Is there a complete gap above band 1 of an oblique lattice with plane group p1?

An atom in the infinite continuum has H = −∇² + V with

V = 0.6 cos x + 0.4 sin y − 0.3 cos(x − y).

The coordinates are the phases bᵢ·r of the cell's reciprocal basis, so ∇² = ∂x² + 0.5∂x∂y + 1.25∂y², with energies in units of ħ²b₁²/2m. Reciprocal vectors G = (h, j) have integer entries, and |G|² = h² + 0.5hj + 1.25j². Bound Δ = min E₂(k) − max E₁(k), over the whole Brillouin zone of the primitive cell. Γ is the point k = 0.

Bounds are rounded outwards (lower ones down, upper ones up), and squared distances are rounded up. Percentages and bounds on Δ come from the printed numbers, unless marked “before rounding” or “by slope”.

Term by term V ≥ −(0.6×1 + 0.4×1 + 0.3×1) = −1.3, and subdividing the cell proves V ≥ v = −1.15. Treated as separate oscillators (uncertified), the wells give Δ ≈ 1.1.

well at (in units of π) | per primitive cell | V | curvatures κ | quanta √(2κ) | lowest level
(1.11, 1.34) | 1 | −1.14 | 0.607, 0.790 | 1.10, 1.26 | 0.04

Symmetry and time reversal leave 1/2 of the zone, a polygon with corners (5/38, −10/19), (−5/38, 10/19), (23/38, −8/19), (15/38, 8/19) and (15/38, −11/19), where |k|² ≤ 35/76. Plane waves up to a cutoff give upper bounds. On the rest H(k) ≥ d(G) = (|G| − |k|max)² − 1.15. If every d exceeds 0.9, subtracting Σ V|G⟩⟨G|V/(d − 0.9) over them (Schur) gives a lower matrix, whose levels below 0.9 are lower bounds at every k. Where a coarse search puts the edges, the two matrices give:

G² up to | waves | least d | E₁ at (1/2, −1/2) | E₂ at (0, 1/2)
4 | 11 | (√4.25 − 0.679)² − 1.15 ≈ 0.8 | ≤ −0.033, no lower bound | ≤ 0.335, no lower bound
7 | 23 | (√8.75 − 0.679)² − 1.15 ≈ 4.0 | [−0.06539, −0.06479] | [0.32055, 0.32069]
17 | 51 | (√18.25 − 0.679)² − 1.15 ≈ 11.8 | [−0.065132, −0.065131] | [0.320608, 0.320609]

With 51 waves, the symmetry points and corners show that Δ ≤ 0.321 + 0.066 = 0.387:

k | levels for V = 0 | E₁ | E₂
Γ | 0, 1 (×2) | [−0.249, −0.248] | [0.838, 0.839]
(1/2, 0) | 1/4 (×2) | [−0.184, −0.183] | [0.407, 0.408]
(0, 1/2) | 5/16 (×2) | [−0.108, −0.107] | [0.320, 0.321]
(1/2, −1/2) | 7/16 (×2) | [−0.066, −0.065] | [0.369, 0.370]
(5/38, −10/19) | 0.33 (×2) | [−0.102, −0.101] | [0.328, 0.329]
(23/38, −8/19) | 0.46 (×3) | [−0.077, −0.076] | [0.374, 0.375]

In between, use that H(k) − |k|² is affine in k. Cut the domain into six cells and freeze the lowest state of each centre. Its energy is at least E₁ and convex in k, so the corners prove E₁ ≤ 0.075:

corners | top Ritz value there
(0, 0), (−5/38, 10/19), (15/38, 8/19) | −0.160, −0.009, 0.056
(5/38, −10/19), (0, 0), (5/19, −1/19) | 0.033, −0.231, −0.192
(5/38, −10/19), (23/38, −8/19), (5/19, −1/19) | 0.021, 0.027, −0.160
(5/38, −10/19), (23/38, −8/19), (15/38, −11/19) | −0.032, 0.019, −0.060
(5/19, −1/19), (0, 0), (15/38, 8/19) | −0.206, −0.200, 0.075
(5/19, −1/19), (23/38, −8/19), (15/38, 8/19) | −0.178, 0.036, 0.043

For E₂, cut the domain afresh, and in each cell add to the lower matrix a large multiple of the projector on the centre's lowest state. That has rank one, so the least eigenvalue μ is still at most E₂. For any point c, μ − |k − c|² is concave in k, so its least value at the corners bounds the whole cell. With rounded entries this gives E₂ ≥ 0.079:

corners | μ there | c | squared distance to c | least difference
(0, 0), (−5/38, 10/19), (15/38, 8/19) | 0.810, 0.259, 0.340 | (0.05, 0.49) | 0.315, 0.032, 0.113 | 0.227
(5/38, −10/19), (0, 0), (5/19, −1/19) | 0.206, 0.836, 0.544 | (5/38, −10/19) | 0, 0.329, 0.329 | 0.206
(5/38, −10/19), (23/38, −8/19), (5/19, −1/19) | 0.249, 0.331, 0.556 | (0.29, −0.49) | 0.030, 0.117, 0.234 | 0.214
(5/38, −10/19), (23/38, −8/19), (15/38, −11/19) | 0.322, 0.367, 0.361 | (0.33, −0.48) | 0.047, 0.089, 0.014 | 0.275
(5/19, −1/19), (0, 0), (15/38, 8/19) | 0.557, 0.804, 0.301 | (0.38, 0.37) | 0.262, 0.386, 0.004 | 0.295
(5/19, −1/19), (23/38, −8/19), (15/38, 8/19) | 0.521, 0.290, 0.293 | (0.5, 0) | 0.066, 0.211, 0.211 | 0.079

Conversely, E₁ ≥ −0.0651319 at (1/2, −1/2) and E₂ ≤ 0.3206083 at (0, 1/2), so Δ ≤ 0.3857402. The slack is the distance to that, as a share of its size. Now bisect the worst cell repeatedly, each half keeping its parent's bound if that is better. Here the corner values and distances aren't rounded. For comparison, the last column uses only that √(E + 1.15) has slope at most 1 in k, with at least as many cells.

cells | max E₁ ≤ | min E₂ ≥ | Δ ≥ | slack | time | Δ ≥, by slope
3 + 3 | 0.152 | −0.152 | −0.304 | 179% | 22 ms | −2.586
6 + 6 | 0.075 | 0.081 | 0.006 | 98% | 57 ms | −1.556
24 + 24 | −0.023 | 0.297 | 0.320 | 17% | 0.3 s | −0.414
100 + 100 | −0.06499 | 0.32060 | 0.38559 | 0.039% | 1.1 s | 0.101
400 + 100 | −0.0651318 | 0.3206049 | 0.3857367 | 0.00091% | 2.5 s | 0.299

So 0.3857367 ≤ Δ ≤ 0.3857402, and the gap is complete. Before rounding, the cutoff's uncertainty in the two levels behind the upper bound makes up 4.3% of this interval. Discarding the cells whose bounds rule them out puts the maximum within 0.0024 of (1/2, −1/2) and the minimum within 0.0041 of (0, 1/2), up to symmetry, so the gap is indirect. The oscillator estimate is about 2.9 times the gap.

The same proof at other depths gives:

V scaled by | max E₁ | min E₂ | Δ
0.25 | [0.362, 0.363] | [0.315, 0.317] | [−0.048, −0.045]
0.5 | [0.238, 0.239] | [0.356, 0.358] | [0.117, 0.120]
0.75 | [0.092, 0.093] | [0.346, 0.347] | [0.253, 0.255]
1 | [−0.0651319, −0.0651318] | [0.3206049, 0.3206083] | [0.3857367, 0.3857402]

The gap opens between 0.25 and 0.5 times this depth.